26 free fermions in a decomino

· A B ·
C D E F
G H · ·
I J · ·

A to J are unit squares. Spinless fermions fill the lowest 26 levels λₙ of the continuum −∇² in their union, which has hard walls. Bound each level and the total energy. Which particle numbers close a shell?

Bounds, including those on the gaps between levels, are rounded outwards (lower ones down, upper ones up). Gaps and percentages come from the printed bounds.

With area 10, the Li–Yau bound on the sum is 2π×26²/10 ≥ 424.7. Cutting the region into rectangles, and freeing each side that isn't entirely wall, lowers every level. A rectangle's levels are π² times the sum of (half-waves/length)² along x and y:

piece | size | hard on | levels/π²
AB | 2×1 | left, right, top | (1/2)² + (1/2)² = 1/2; 1 + (1/2)² = 5/4; (1/2)² + (3/2)² = 5/2; (3/2)² + (1/2)² = 5/2; 1 + (3/2)² = 13/4; too high: 2² + (1/2)² = 17/4
CDGHIJ | 2×3 | left, bottom | (1/4)² + (1/6)² = 13/144; (1/4)² + (1/2)² = 5/16; (3/4)² + (1/6)² = 85/144; (1/4)² + (5/6)² = 109/144; (3/4)² + (1/2)² = 13/16; (3/4)² + (5/6)² = 181/144; (1/4)² + (7/6)² = 205/144; (5/4)² + (1/6)² = 229/144; (5/4)² + (1/2)² = 29/16; (3/4)² + (7/6)² = 277/144; (5/4)² + (5/6)² = 325/144; (1/4)² + (3/2)² = 37/16; (3/4)² + (3/2)² = 45/16; (5/4)² + (7/6)² = 421/144; (7/4)² + (1/6)² = 445/144; too high: (7/4)² + (1/2)² = 53/16
E | 1×1 | bottom | 0 + (1/2)² = 1/4; 1 + (1/2)² = 5/4; 0 + (3/2)² = 9/4; 1 + (3/2)² = 13/4; too high: 2² + (1/2)² = 17/4
F | 1×1 | right, bottom, top | (1/2)² + 1 = 5/4; (3/2)² + 1 = 13/4; too high: (1/2)² + 2² = 17/4

Hard partitions raise every level:

piece | size | levels/π²
AB, EF | 2×1 | (1/2)² + 1 = 5/4; 1 + 1 = 2; (3/2)² + 1 = 13/4; (1/2)² + 2² = 17/4; 1 + 2² = 5; 2² + 1 = 5; too high: (3/2)² + 2² = 25/4
CDGHIJ | 2×3 | (1/2)² + (1/3)² = 13/36; (1/2)² + (2/3)² = 25/36; 1 + (1/3)² = 10/9; (1/2)² + 1 = 5/4; 1 + (2/3)² = 13/9; 1 + 1 = 2; (1/2)² + (4/3)² = 73/36; (3/2)² + (1/3)² = 85/36; (3/2)² + (2/3)² = 97/36; 1 + (4/3)² = 25/9; (1/2)² + (5/3)² = 109/36; (3/2)² + 1 = 13/4; 1 + (5/3)² = 34/9; (3/2)² + (4/3)² = 145/36; 2² + (1/3)² = 37/9; (1/2)² + 2² = 17/4; 2² + (2/3)² = 40/9; 1 + 2² = 5; 2² + 1 = 5; too high: (3/2)² + (5/3)² = 181/36

Crouzeix–Raviart levels μₙ on triangles of diameter at most h give 1/λₙ ≤ 1/μₙ + (0.1893h)² (Liu). This proves λ₃₁ ≥ 48.4, which lets the Lehmann–Goerisch method turn 30 piecewise polynomial Ritz functions into lower bounds. Level by level, there are four lower bounds and two upper ones:

n | ≥ cut | ≥ enclosing 4×4 box | ≥ Liu | ≥ Lehmann | ≤ Ritz | ≤ partitioned
1 | 0.89 | 1.23 | 3.14 | 3.1613 | 3.1614 | 3.57
2 | 2.46 | 3.08 | 4.52 | 4.5474 | 4.5475 | 6.86
3 | 3.08 | 3.08 | 6.87 | 6.9037 | 6.9038 | 10.97
4 | 4.93 | 4.93 | 10.04 | 10.1265 | 10.1266 | 12.34
5 | 5.82 | 6.16 | 10.44 | 10.5137 | 10.5138 | 12.34
6 | 7.47 | 6.16 | 11.66 | 11.7253 | 11.7254 | 12.34
7 | 8.01 | 8.01 | 13.09 | 13.1696 | 13.1697 | 14.26
8 | 12.33 | 8.01 | 14.75 | 14.8553 | 14.8554 | 19.74
9 | 12.33 | 10.48 | 15.90 | 16.0043 | 16.0044 | 19.74
10 | 12.33 | 10.48 | 19.24 | 19.4484 | 19.4486 | 19.74
11 | 12.40 | 11.10 | 19.60 | 19.7392 | 19.7393 | 20.02
12 | 14.05 | 12.33 | 21.17 | 21.3917 | 21.3918 | 23.31
13 | 15.69 | 12.33 | 22.68 | 22.9374 | 22.9376 | 26.60
14 | 17.88 | 15.42 | 23.84 | 24.1221 | 24.1223 | 27.42
15 | 18.98 | 15.42 | 26.02 | 26.3110 | 26.3112 | 29.89
16 | 22.20 | 16.03 | 27.16 | 27.4704 | 27.4707 | 32.08
17 | 22.27 | 16.03 | 28.64 | 28.9956 | 28.9959 | 32.08
18 | 22.82 | 17.88 | 28.79 | 29.1452 | 29.1456 | 32.08
19 | 24.67 | 17.88 | 30.76 | 31.1477 | 31.1484 | 37.29
20 | 24.67 | 19.73 | 32.51 | 32.9622 | 32.9630 | 39.76
21 | 27.75 | 20.97 | 35.86 | 36.3974 | 36.3993 | 40.58
22 | 28.85 | 20.97 | 36.89 | 37.4913 | 37.4936 | 41.95
23 | 30.49 | 22.82 | 38.30 | 39.0214 | 39.0244 | 41.95
24 | 32.07 | 22.82 | 39.05 | 39.7560 | 39.7599 | 41.95
25 | 32.07 | 24.67 | 40.40 | 41.2014 | 41.2051 | 43.87
26 | 32.07 | 24.67 | 41.05 | 41.8572 | 41.8622 | 49.35

Below, bracketing sums the cut and partitioned columns, and the finer Liu row and the last row sum theirs. The other rows are separate runs. Rows with a polynomial degree use Lehmann–Goerisch and Ritz, on meshes that are plain or graded towards the re-entrant corners. Liu's totals are compared with the last upper bound.

method | size | total ≥ | total ≤ | gap/upper | time
bracketing | 4 and 3 pieces | 448 | 693 | 35% | –
Liu, h = 0.35 | 448 edges | 508.2 | – | 17% | 0.1 s
Liu, h = 0.088 | 7552 edges | 602.3 | – | 1.3% | 1.7 s
degree 2 | 129 functions | no bound, as Ritz value 30 is 54.17 | 650.7 | – | 10 ms
degree 3 | 313 functions | 569 | 615 | 7.5% | 40 ms
degree 3, graded | 619 functions | 582 | 614 | 5.2% | 70 ms
degree 5, graded | 2661 functions | 610.402 | 610.427 | 0.0041% | 0.3 s

With λ₂₇ ≥ 42.7806, the lower bounds' mean spacing is 1.52. The widest proved gaps follow nine particles (at least 3.44, or 2.3 spacings), 20 particles (at least 3.43, or 2.3 spacings) and three particles (at least 3.22, or 2.1 spacings). Even the narrowest, after 17 particles, is at least 0.14, so all 26 levels are simple.